8 repelling beads joined by 9 springs

Classical beads a to h move in a plane. Each of the springs ab, bc, be, bg, cd, de, df, dh, fg has the energy r²/2, and each of the 28 pairs of beads adds −ln r, r being their distance. Springs can cross. Enclose the lowest energy E₀.

Bounds are rounded outwards (lower ones down, upper ones up), the best c down, and energies in other dimensions up. Unless stated otherwise, gaps come from the printed bounds.

For any w > 0, −ln r ≥ m(w) − wr²/2 with m = (1 + ln w)/2, and equality at w = 1/r². Giving each pair a weight w leaves Σ m(w) plus a quadratic form in the positions, with the matrix Ω = L − L(w), where L is the springs' graph Laplacian and L(w) that of the weights. So Ω ⪰ 0 proves E₀ ≥ Σ m(w).

Equal weights. The degrees are 1, 4, 2, 4, 2, 2, 2, 1, and det(λ − L) = λ(λ − 1)(λ − 2)(λ² − 7λ + 8)(λ³ − 8λ² + 17λ − 8). Its lowest nonzero root, 0.6571, must cover the eigenvalue 8w of L(w), so w = 0.08213 (rounded down) and E₀ ≥ −21.00.

Paths. There are 9, 14, 4, 1 pairs at graph distances D = 1, 2, 3, 4. Try w = c/D². By Cauchy–Schwarz a pair's r² is at most D times the sum of r² along a shortest path, so it loads each spring there by c/D, shared equally among such paths. The loads, divided by c, are
ab dh: 1 + 3/2 + 2/3 + 1/4 = 3.4167
bg df: 1 + 4/2 + 1/3 = 3.3333
bc be cd de: 1 + 3/2 + 1/3 + (1/2)/4 = 2.9583
fg: 1 + 2/2 + 2/3 = 2.6667
Loads up to 1 keep Ω ⪰ 0, so c ≈ 0.2927. The unrounded c gives m ≈ −0.1143, −0.8075, −1.2129, −1.5006 and E₀ ≥ −18.69. Testing Ω directly allows c = 0.3682, for −15.48.

Free weights. E is convex in the Gram matrix of the beads, so its minimum in 7 dimensions is easy to find, and its unrounded distances give the best w, here rounded down.
pairs | D | r | w | m | r in 2D
ab dh | 1 | 1.920 | 0.271 | −0.1528 | 1.91
bc be cd de | 1 | 1.688 | 0.351 | −0.0235 | 1.43–1.84
bg df | 1 | 1.847 | 0.293 | −0.1138 | 1.90
fg | 1 | 1.553 | 0.414 | 0.0591 | 1.61
ac ae ch eh | 2 | 3.359 | 0.0886 | −0.7118 | 3.33–3.39
ag fh | 2 | 3.281 | 0.0928 | −0.6887 | 3.32
bd | 2 | 2.767 | 0.13 | −0.5201 | 2.86
bf dg | 2 | 2.776 | 0.129 | −0.5240 | 2.87
ce | 2 | 1.566 | 0.407 | 0.0505 | 1.16
cf cg ef eg | 2 | 2.560 | 0.152 | −0.4419 | 1.96–3.06
ad bh | 3 | 4.663 | 0.0459 | −1.0406 | 4.75
af gh | 3 | 4.571 | 0.0478 | −1.0204 | 4.65
ah | 4 | 6.525 | 0.0234 | −1.3775 | 6.61
Ω has the diagonal 0.342, 2.429, 0.41, 2.429, 0.41, 0.719, 0.719, 0.342, and exact elimination finds only the positive pivots 0.342, 0.875, 0.145, 0.343, 0.005, 0.04, 0.001. So E₀ ≥ −13.58. Weights of 14 digits (<0.01 s) give −13.56, and with the best of 150 descents in 2D,
−13.56 ≤ E₀ ≤ −13.21.

Relative to the spring energy, which the virial theorem fixes at 14, the gap is 56% with equal weights, 39% with paths, 16% with the best c and 2.5% with free weights. The relaxed optimum spans 3 dimensions (numerically), with Σx² = 26.3, 6.74, 1.23 along its principal axes. The trial has Σx² = 27.2, 7.74. Of the gap, from unrounded values, 0.5% is the quadratic form Ω, and the tangents lose 99.5%, led by the rows of cf (56.0%), ce (22.0%) and bc (19.0%). The best energies found in 1D (−9.20) and in 3D (−13.55) obey the same bound.